A one-dimensional mixture of two Bose gases and one Fermi gas with contact repulsion

Spinless particles fill an infinite line, with ħ = 1, total density 1 and pair potentials λc δ(x − x′). We bound the ground-state energy per particle, E, at λ = 0.05, 0.2, 0.5 and 5.

Species | Density | Mass | c with A | c with B | c with C
A (boson) | 0.1 | 1 | 6 | 5 | 7
B (boson) | 0.1 | 1 | 5 | 5 | 1
C (fermion) | 0.8 | 5 | 7 | 1 | –

Bounds on E and e(γ) are rounded outwards (lower ones down, upper ones up). Gaps come from the printed numbers.

A Lieb–Liniger gas of density n, inverse mass μ and coupling g has the energy density μn³e(γ)/2, with γ = g/(μn). Here e rises from γ at weak coupling to π²/3, and is enclosed from its integral equation, at the unrounded γ. The lowest state of any symmetry is bosonic, so this is a lower bound for any set of species that share μ and g. Split H into such pieces, where the μ's of those that hold a species add to at most its 1/mass, and the g's of those that hold a pair to at most its λc. The pieces' energies add to a lower bound. Like fermions never meet, so their coupling counts as ∞.

λ | Piece | n | μ | g | γ | e(γ) ≥ | Energy
0.05 | ABC | 1 | 0.0048 | 0.05 | 10.4 | 2.339 | 0.00561
0.05 | AB | 0.2 | 0.993 | 0.199 | 1.00 | 0.6401 | 0.00254
0.05 | AC | 0.9 | 0.0022 | 0.0507 | 25.6 | 2.833 | 0.00227
0.05 | B | 0.1 | 0.0022 | 0.001 | 4.55 | 1.689 | 2×10⁻⁶
0.05 | C | 0.8 | 0.193 | ∞ | ∞ | 3.289 | 0.16250
So E ≥ 0.1729. Unused coupling: AA 0.0003, AB 0.001, AC 0.2493.
0.2 | ABC | 1 | 0.019 | 0.2 | 10.5 | 2.346 | 0.0223
0.2 | AB | 0.2 | 0.3 | 0.079 | 1.32 | 0.7851 | 0.0009
0.2 | AC | 0.9 | 0.046 | 0.921 | 22.2 | 2.773 | 0.0465
0.2 | B | 0.1 | 0.681 | 0.721 | 10.6 | 2.350 | 0.0008
0.2 | C | 0.8 | 0.135 | ∞ | ∞ | 3.289 | 0.1137
So E ≥ 0.184. Unused coupling: AB 0.721, AC 0.279.
0.5 | ABC | 1 | 0.044 | 0.5 | 11.4 | 2.398 | 0.0528
0.5 | AC | 0.9 | 0.124 | 2.5 | 22.4 | 2.776 | 0.1255
0.5 | B | 0.1 | 0.956 | 2 | 20.9 | 2.745 | 0.0013
0.5 | C | 0.8 | 0.032 | ∞ | ∞ | 3.289 | 0.0269
So E ≥ 0.206. Unused coupling: AB 2, AC 0.5.
5 | ABC | 1 | 0.2 | 5 | 25.0 | 2.823 | 0.2823
5 | AB | 0.2 | 0.8 | 20 | 125 | 3.187 | 0.0102
So E ≥ 0.292. Unused coupling: AA 5, AC 30.

From above, a group of species shares one Lieb–Liniger wavefunction, with μ averaged over its particles and g over its pairs. Groups that overlap are independent, and add the mean field λc n n′ for each two of their species. Separate domains divide the line; n is then the density inside one, and its energy is weighted by its share.

λ | Group | Domain (share) | n | μ | g | γ | e(γ) ≤ | Energy
0.05 | AB | 1 (1) | 0.2 | 1 | 0.2625 | 1.31 | 0.7834 | 0.00313
0.05 | C | 1 (1) | 0.8 | 0.2 | ∞ | ∞ | 3.290 | 0.16845
Mean field adds 0.03200, so E ≤ 0.2036.
0.2 | A | 1 (0.1) | 1 | 1 | 1.2 | 1.20 | 0.7334 | 0.0367
0.2 | B | 2 (0.9) | 1/9 | 1 | 1 | 9.00 | 2.235 | 0.0014
0.2 | C | 2 (0.9) | 8/9 | 0.2 | ∞ | ∞ | 3.290 | 0.2080
Mean field adds 0.0178, so E ≤ 0.264.
0.5 | A | 1 (0.13) | 10/13 | 1 | 3 | 3.90 | 1.564 | 0.0463
0.5 | B | 2 (0.87) | 10/87 | 1 | 2.5 | 21.8 | 2.764 | 0.0018
0.5 | C | 2 (0.87) | 80/87 | 0.2 | ∞ | ∞ | 3.290 | 0.2225
Mean field adds 0.0460, so E ≤ 0.317.
5 | AB | 1 (0.29) | 20/29 | 1 | 26.25 | 38.1 | 2.971 | 0.1413
5 | C | 2 (0.71) | 80/71 | 0.2 | ∞ | ∞ | 3.290 | 0.3342
So E ≤ 0.476.

Method | λ = 0.05 | λ = 0.2 | λ = 0.5 | λ = 5
E ≥, pieces of one species (0.1 s per λ) | 0.1697 | 0.170 | 0.171 | 0.171
E ≥, pieces of up to two species (0.05 s) | 0.1722 | 0.181 | 0.199 | 0.243
E ≥, pieces of up to three species (0.07 s) | 0.1729 | 0.184 | 0.206 | 0.292
E ≤, all independent | 0.2043 | 0.309 | 0.517 | 3.622
E ≤, one group | 0.5922 | 0.593 | 0.593 | 0.593
E ≤, all apart | 0.2548 | 0.329 | 0.389 | 0.477
E ≤, best grouping | 0.2036 | 0.264 | 0.317 | 0.476
best gap/upper bound | 15% | 30% | 35% | 39%